Moments of a positive wave function for a linear rotor in an axial field

(a) A linear rotor has H = L² + V with V = cos²θ, in units of its rotational constant. E₀ is its lowest energy with L_z = 2. Enclose E₀ by the method of Handy and Bessis, with no trial state.
(b) As in (a), with V = 4 cos²θ.
(c) As in (a), with V = 10 cos²θ.

Bounds are rounded outwards (lower ones down, upper ones up). Gaps and percentages come from the rounded numbers as printed.

(a) Writing ψ = f(θ) sin²θ e^(2iϕ) turns H into −∇² + V on f, where ∇²f = f″ + 5f′ cot θ, with weight sin⁵θ, and V gains the constant 6. With c = cos θ ∈ [−1, 1] and the constant 6 included, V = c² + 6.

The lowest eigenfunction f is positive, so μₙ = (c²ⁿ, f) are moments of a positive measure; set μ₀ = 1. Moving H onto the test function gives Eμₙ = (Hc²ⁿ, f), which fixes each next moment.

Eμ₀ = 6μ₀ + μ₁ gives μ₁ = E − 6. As c² ≥ 0, μ₁ ≥ 0, that is E ≥ 6. As 1 − c² ≥ 0, μ₀ − μ₁ ≥ 0, that is E ≤ 7.

Eμ₁ = −2μ₀ + 20μ₁ + μ₂ gives μ₂ = E² − 26E + 122. As c²(1 − c²) ≥ 0, μ₁ − μ₂ ≥ 0, that is −E² + 27E − 128 ≥ 0. Its real zeros are near 6.134540 and 20.9. It is negative on [6, 6.1345], so E₀ > 6.1345. By Cauchy–Schwarz, μ₀μ₂ − μ₁² ≥ 0, that is E ≤ 43/7.

Eμ₂ = −12μ₁ + 42μ₂ + μ₃ gives μ₃ = E³ − 68E² + 1226E − 5196. By Cauchy–Schwarz with weight c², μ₁μ₃ − μ₂² ≥ 0, that is −11E³ + 357E² − 3104E + 8146 ≥ 0. Its real zeros are near 5.91, 6.140938 and 20.4. It is negative on [6.1345, 6.1409], so E₀ > 6.1409. By Cauchy–Schwarz with weight 1 − c², (μ₀ − μ₁)(μ₂ − μ₃) − (μ₁ − μ₂)² ≥ 0, that is −11E³ + 375E² − 3585E + 10421 ≥ 0. Its real zeros are near 6.140978, 7.57 and 20.4. It is negative on [6.141, 43/7], so E₀ < 6.141.

So 6.140900 ≤ E₀ ≤ 6.141000, a gap of 0.0016% of the height above the bottom of the well. Numerically (uncertified) E₀ ≈ 6.1409490. On the same scale the lower bounds 6.000000, 6.134500 and 6.140900 miss it by 2.3%, 0.11% and 0.00080%, and the upper bounds 7.000000, 6.142858 and 6.141000 by 14%, 0.031% and 0.00083%.

(b) With c = cos θ ∈ [−1, 1] and the constant 6 included, V = 4c² + 6.

Eμ₀ = 6μ₀ + 4μ₁ gives μ₁ = (E − 6)/4. As c² ≥ 0, μ₁ ≥ 0, that is E ≥ 6. As 1 − c² ≥ 0, μ₀ − μ₁ ≥ 0, that is E ≤ 10.

Eμ₁ = −2μ₀ + 20μ₁ + 4μ₂ gives μ₂ = (E² − 26E + 128)/16. As c²(1 − c²) ≥ 0, μ₁ − μ₂ ≥ 0, that is −E² + 30E − 152 ≥ 0. Its real zeros are near 6.45600 and 23.5. It is negative on [6, 6.455], so E₀ > 6.455. By Cauchy–Schwarz, μ₀μ₂ − μ₁² ≥ 0, that is E ≤ 46/7.

Eμ₂ = −12μ₁ + 42μ₂ + 4μ₃ gives μ₃ = (E³ − 68E² + 1268E − 5664)/64. By Cauchy–Schwarz with weight c², μ₁μ₃ − μ₂² ≥ 0, that is −11E³ + 372E² − 3308E + 8800 ≥ 0. Its real zeros are near 5.66, 6.541867 and 21.6. It is negative on [6.455, 6.5418], so E₀ > 6.5418. By Cauchy–Schwarz with weight 1 − c², (μ₀ − μ₁)(μ₂ − μ₃) − (μ₁ − μ₂)² ≥ 0, that is −11E³ + 444E² − 5388E + 19328 ≥ 0. Its real zeros are near 6.544119, 12.7 and 21.1. It is negative on [6.5442, 46/7], so E₀ < 6.5442.

So 6.54180 ≤ E₀ ≤ 6.54420, a gap of 0.037% of the height above the bottom of the well. Numerically (uncertified) E₀ ≈ 6.542495. On the same scale the lower bounds 6.00000, 6.45500 and 6.54180 miss it by 8.3%, 1.3% and 0.011%, and the upper bounds 10.00000, 6.57143 and 6.54420 by 53%, 0.44% and 0.026%.

(c) With c = cos θ ∈ [−1, 1] and the constant 6 included, V = 10c² + 6.

Eμ₀ = 6μ₀ + 10μ₁ gives μ₁ = (E − 6)/10. As c² ≥ 0, μ₁ ≥ 0, that is E ≥ 6. As 1 − c² ≥ 0, μ₀ − μ₁ ≥ 0, that is E ≤ 16.

Eμ₁ = −2μ₀ + 20μ₁ + 10μ₂ gives μ₂ = (E² − 26E + 140)/100. As c²(1 − c²) ≥ 0, μ₁ − μ₂ ≥ 0, that is −E² + 36E − 200 ≥ 0. Its real zeros are near 6.8645 and 29.1. It is negative on [6, 6.86], so E₀ > 6.86. By Cauchy–Schwarz, μ₀μ₂ − μ₁² ≥ 0, that is E ≤ 52/7.

Eμ₂ = −12μ₁ + 42μ₂ + 10μ₃ gives μ₃ = (E³ − 68E² + 1352E − 6600)/1000. By Cauchy–Schwarz with weight c², μ₁μ₃ − μ₂² ≥ 0, that is −11E³ + 402E² − 3716E + 10000 ≥ 0. Its real zeros are near 5.20, 7.257203 and 24.1. It is negative on [6.86, 7.2572], so E₀ > 7.2572. By Cauchy–Schwarz with weight 1 − c², (μ₀ − μ₁)(μ₂ − μ₃) − (μ₁ − μ₂)² ≥ 0, that is −11E³ + 582E² − 9696E + 44000 ≥ 0. Its real zero is near 7.28474. It is negative on [7.285, 52/7], so E₀ < 7.285.

Eμ₃ = −30μ₂ + 72μ₃ + 10μ₄ gives μ₄ = (E⁴ − 140E³ + 6548E² − 111744E + 517200)/10000. By Cauchy–Schwarz with weight c² − c⁴, (μ₁ − μ₂)(μ₃ − μ₄) − (μ₂ − μ₃)² ≥ 0, that is −3E⁵ + 352E⁴ − 14800E³ + 269176E² − 2025600E + 5264000 ≥ 0. Its real zeros are near 6.49, 7.264508, 24.0, 34.2 and 45.4. It is negative on [7.2572, 7.2645], so E₀ > 7.2645. By Cauchy–Schwarz with weight c⁴, μ₂μ₄ − μ₃² ≥ 0, that is −E⁵ + 100E⁴ − 3484E³ + 53792E² − 374832E + 961600 ≥ 0. Its real zeros are near 7.265388, 8.49, 14.1, 24.0 and 46.2. It is negative on [7.2654, 7.285], so E₀ < 7.2654.

So 7.26450 ≤ E₀ ≤ 7.26540, a gap of 0.012% of the height above the bottom of the well. Numerically (uncertified) E₀ ≈ 7.265043. On the same scale the lower bounds 6.00000, 6.86000, 7.25720 and 7.26450 miss it by 17%, 5.6%, 0.11% and 0.0075%, and the upper bounds 16.00000, 7.42858, 7.28500 and 7.26540 by 120%, 2.3%, 0.27% and 0.0049%.